Density-matrix conditions for a 12-site piece of the triangular lattice in the Hubbard model

The sites, with one orbital each, lie on a triangular grid:

   1
 2   3   4
       5   6   7   8
             9  10  11
              12

The 19 nearest-neighbour bonds are 1–2–…–8, 9–10–11, 1–3, 3–5, 4–6, 6–9, 7–9, 7–10, 8–10, 8–11, 9–12 and 10–12. The Hamiltonian is H = −t Σ hᵢⱼ + U Σ nᵢ↑nᵢ↓, where hᵢⱼ = Σσ (c†ᵢσ cⱼσ + h.c.) hops along a bond. Here t = 1 and U = 3, so energies are in units of t.

We bound E₀, the lowest energy of this finite lattice model with 12 electrons and any spin, by minimizing ⟨H⟩ under conditions that every two-electron density matrix obeys. The dual solutions are verified in interval arithmetic.

Bounds are rounded outwards (lower ones down, upper ones up, after a tiny safety margin that can shift even round values). Gaps, gains and their percentages come from the printed numbers.

The one-electron levels are −3.550, −2.763, −1.623, −1, −0.381, 0.660, 1 (twice), 1.201, 1.533, 1.770 and 2.152, so 12 free electrons close a shell below a gap of 0.340. The best determinant found, which breaks spin symmetry with |n↑ − n↓| up to 0.68, gives E₀ ≤ −8.654 and a Lanczos vector of spin 0 over 853,776 determinants gives E₀ ≤ −9.836, a correlation energy of 1.182.

Averaged over spin rotations and the four permutations of the sites that preserve H, the one- and two-electron density matrices have 2967 distinct entries, which fix ⟨H⟩ and are tied by ⟨Σnᵢ⟩ = 12 and ⟨c†c(Σnᵢ − 12)⟩ = 0. Condition D asks for ⟨A†A⟩ ≥ 0 for every combination A of products cc, which gives blocks of 78 singlet and 66 triplet pairs. Alone, it lets all 66 electron pairs take the ground state of two electrons with the one-body terms divided by 11. That energy is at least −0.5876 for a singlet and −0.5739 for a triplet, so E₀ ≥ 66×(−0.5876) = −38.7816. This puts 10.02 electrons in one orbital.

Q does the same for c†c†, and G for c†c less a constant, with 144 charge and 144 spin operators. T1 and T2 ask for ⟨A†A + AA†⟩ ≥ 0 with A made of ccc or of c†cc, in which three-electron terms cancel. Here their terms lie on at most two sites or on one of the 31 connected triples. Symmetry splits the blocks further.

conditions | largest block | seconds | E₀ ≥ | gap/correlation energy
DQ | 57 | 8.5 | −12.772 | 248%
DG | 102 | 17 | −10.814 | 83%
DQG | 102 | 16 | −10.568 | 62%
DQG + T1 | 139 | 22 | −10.402 | 48%
DQG + T2 terms within a bond | 102 | 18 | −10.567 | 62%
DQG + T2 terms on any two sites | 286 | 22 | −10.443 | 51%
DQG + T1 + T2 | 427 | 60 | −10.164 | 28%

The optima found violate the missing conditions by these lowest eigenvalues, for A with a unit vector of coefficients over distinct products of spin orbitals.

optimum | Q (singlet, triplet) | G (charge, spin) | T1 (spin ½, 3/2) | T2 (spin ½, 3/2)
D | −4.8, −4.8 | −19, −50 | −4.0, −3.2 | −28, −27
DQ | imposed | −0.40, −0.46 | −0.11, −0.053 | −0.52, −0.50
DG | −0.056, −0.021 | imposed | −0.047, −0.0087 | −0.053, −0.028
DQG | imposed | imposed | −0.047, −0.014 | −0.057, −0.034
DQG + T1 | imposed | imposed | imposed | −0.022, −0.028

A most violated T2 operator at the DQG optimum has 0.3%, 70.9% and 28.8% of its weight on one, two and three sites. Of the 0.404 that T1 and T2 gain together, T1 alone brings 41% and T2 within bonds 0.2%. Taking one block out of DQG lowers its unrounded bound by 0.381 for G's spin block, 0.164 for D's singlets, 0.141 for Q's singlets, 0.067 for G's charge block and 0.023 for Q's triplets, and by under 0.001 for D's triplets. Some of the uncertified optimal moments compare with the symmetry-averaged trial state's as follows.

moment | DQ | DQG | all five | trial state
⟨n₁⟩ | 0.989 | 0.985 | 0.966 | 0.908
⟨n₃⟩ | 0.977 | 0.966 | 0.968 | 0.966
⟨n₄⟩ | 1.002 | 1.017 | 1.040 | 1.136
⟨n₆⟩ | 1.024 | 1.032 | 1.031 | 1.037
⟨n₇⟩ | 1.040 | 1.032 | 1.029 | 1.029
⟨n₁↑n₁↓⟩ | 0.049 | 0.097 | 0.104 | 0.091
⟨n₃↑n₃↓⟩ | 0.065 | 0.111 | 0.131 | 0.142
⟨n₄↑n₄↓⟩ | 0.062 | 0.122 | 0.146 | 0.188
⟨n₆↑n₆↓⟩ | 0.084 | 0.152 | 0.173 | 0.189
⟨n₇↑n₇↓⟩ | 0.095 | 0.150 | 0.169 | 0.189
⟨h₁₂⟩ | 1.204 | 1.079 | 1.173 | 1.513
⟨h₁₃⟩ | 0.737 | 0.756 | 0.728 | 0.606
⟨h₃₄⟩ | 0.777 | 0.780 | 0.822 | 0.908
⟨h₄₅⟩ | 0.834 | 0.730 | 0.625 | 0.273
⟨h₄₆⟩ | 0.652 | 0.671 | 0.700 | 0.700
⟨S₁·S₂⟩ | −0.847 | −0.308 | −0.323 | −0.477
⟨S₁·S₃⟩ | −0.318 | −0.138 | −0.102 | −0.035
⟨S₃·S₄⟩ | −0.297 | −0.154 | −0.180 | −0.255
⟨S₄·S₅⟩ | −0.363 | −0.096 | −0.028 | 0.137
natural occupation 5 | 1.886 | 1.797 | 1.802 | 1.830
natural occupation 6 | 0.978 | 0.971 | 0.949 | 1.000
natural occupation 7 | 0.585 | 0.652 | 0.728 | 0.983
natural occupation 8 | 0.387 | 0.446 | 0.380 | 0.151

As U varies, the first three rungs give these lower bounds.

U | best determinant | trial spin | E₀ ≤ | DQ | DG | DQG | last gap/correlation energy
−4 | −31.394 | 0 | −33.072 | −264.001 | −34.077 | −33.690 | 37%
1 | −14.145 | 0 | −14.319 | −15.002 | −14.481 | −14.396 | 44%
2 | −11.279 | 0 | −11.853 | −13.703 | −12.428 | −12.240 | 67%
4 | −6.620 | 0 | −8.179 | −12.034 | −9.512 | −9.239 | 68%
8 | −3.453 | 0 | −4.596 | −10.025 | −6.232 | −5.978 | 121%
16 | −1.745 | 0 | −2.440 | −7.798 | −3.536 | −3.398 | 138%